14 s and d bosons between the U(5), O(6) and SU(3) limits: the lowest L = 0 level

In the interacting boson model of a nucleus, 14 bosons occupy one s and five d states. With n_d the number of d bosons, d̃_m = (−1)^m d_(−m) and T_k = [d† × d̃] coupled to rank k,
H = 11 n_d − Q·Q − n_d², Q = d†s + s†d̃ − 0.2 (√7/2) T₂,
in units of the quadrupole strength. Bound E, the lowest energy with angular momentum L = 0.

After allowing for any numerical error, bounds are rounded outwards (lower ones down, upper ones up), and gaps come from the printed numbers. In the pair matrices, diagonal elements are rounded down, and the others away from zero.

Q = 0.8 Q′ + 0.2 Q″ mixes generators of O(6) and SU(3), so Q·Q = 0.8 Q′·Q′ + 0.2 Q″·Q″ − 0.28 T₂·T₂. In the labels σ of O(6) and τ of O(5), Q′·Q′ = σ(σ + 4) − τ(τ + 3), while Q″·Q″ = C/2 − 3L(L + 1)/8 with the SU(3) Casimir C = λ² + μ² + λμ + 3λ + 3μ, and T₂·T₂ = [4n_d(n_d + 5) − 4τ(τ + 3) + L(L + 1)]/14. So at L = 0, H = f − 0.8 σ(σ + 4) − 0.1 C, with f = 11.4 n_d − 0.92 n_d² + 0.72 τ(τ + 3), and E is at least the sum of the parts' minima. This L allows τ = 0, 3, 6, 9, 12 with n_d = τ, τ + 2, …, and f is least at n_d = 14, τ = 0. With σ ≤ 14 and C ≤ 28·31 (at λ = 28, μ = 0), E ≥ −20.72 − 201.6 − 86.8 ≥ −309.12. The first two parts both conserve τ, and together are tridiagonal in n_d, since σ(σ + 4) = 14·18 − P†P with P = d̃·d̃ − s². At τ = 0 the diagonal is (−56, −68.88, −76.32, −78.32, −74.88, −66, −51.68, −31.92) and the off-diagonal −0.8·(√1820, √3696, √4860, √4928, √3900, √2160, √476), with no eigenvalue below −170.24. Next, τ = 3 has none below −156.90, τ = 6 none below −132.89 and τ = 9 none below −102.08, nor does the remaining τ. So E ≥ −170.24 − 86.8 ≥ −257.04.

H is also a sum over 91 pairs, once one-body terms are shared among 13 partners. On the pair states (s², d²) of spin 0, (sd, d²) of spin 2 and d² of spin 4, the pair Hamiltonian, rounded so that its lowest eigenvalues can only fall, is [−0.7693, −4.4722; −4.4722, −0.7662], [−1.6977, 0.7484; 0.7484, −0.5962] and −0.6662, with lowest eigenvalues ≥ −5.24, −2.0762 and −0.6662. So E ≥ 91·(−5.24) ≥ −476.84. Fixing ⟨L·L⟩ = 0 gives −339.19. That optimum is no state, since its unrounded moments give ⟨|d†s − s†d̃|²⟩ ≈ −230 and ⟨T₃·T₃⟩ ≈ −42.

Squares of one-body operators can't be negative, so they can be subtracted from H first, as can any multiple of L·L, which vanishes in this sector. The best choice, rounded, is O₁†·O₁ + 0.682 T₃·T₃ + 0.1972 L·L, with O₁ = −0.433 d†s + 0.601 s†d̃ + 0.11 (√7/2) T₂. The pair matrices become [−0.9135, −3.3084; −3.3084, 3.0797], [−2.5124, 0.7138; 0.7138, −0.8829] and −2.7801, with lowest eigenvalues ≥ −2.7811, −2.7809 and −2.7801. So E ≥ 91·(−2.7811) ≥ −253.09. Unrounded, the bound is −253.05. Reoptimized, it falls to −279.84 without the squares of rank 2 and −257.30 without T₃·T₃, while any other one kind can be left out to these digits.

The lowest L = 0 states of the three symmetry limits, and diagonalization (588 states), give upper bounds. The relaxations' moments are uncertified.
source | bound on E | ⟨n_d⟩ | ⟨n_d²⟩ | ⟨Q·Q⟩
U(5) vibrator | ≤ −69.99 | 0 | 0 | 70.00
O(6) γ-soft rotor | ≤ −227.42 | 6.07 | 40.73 | 253.42
SU(3) rotor | ≤ −232.14 | 8.99 | 84.12 | 246.88
diagonalization | ≤ −244.69 | 7.06 | 54.29 | 268.10
with squares (20 ms) | ≥ −253.05 | 7.02 | 55.96 | 274.33
pairs and L·L (10 ms) | ≥ −339.19 | 6.93 | 97.04 | 318.39
So −253.05 ≤ E ≤ −244.69, with the lower bound from the unrounded squares, which aren't printed. Relative to the quadrupole energy 268.10, the gaps are 24% for the separate Casimirs, 4.6% for the tridiagonal bound, 35% for pairs with ⟨L·L⟩ fixed and 3.1% with squares.

Two lower bounds and the upper bound, for even L up to 8:
L | tridiagonal | with squares | E ≤
0 | −257.04 | −253.05 | −244.69
2 | −253.41 | −251.87 | −242.42
4 | −247.60 | −249.09 | −237.38
6 | −239.71 | −244.66 | −229.89
8 | −229.87 | −238.53 | −220.26
E(2) − E(0) lies between −7.18 and 10.63, so these bounds don't order the two.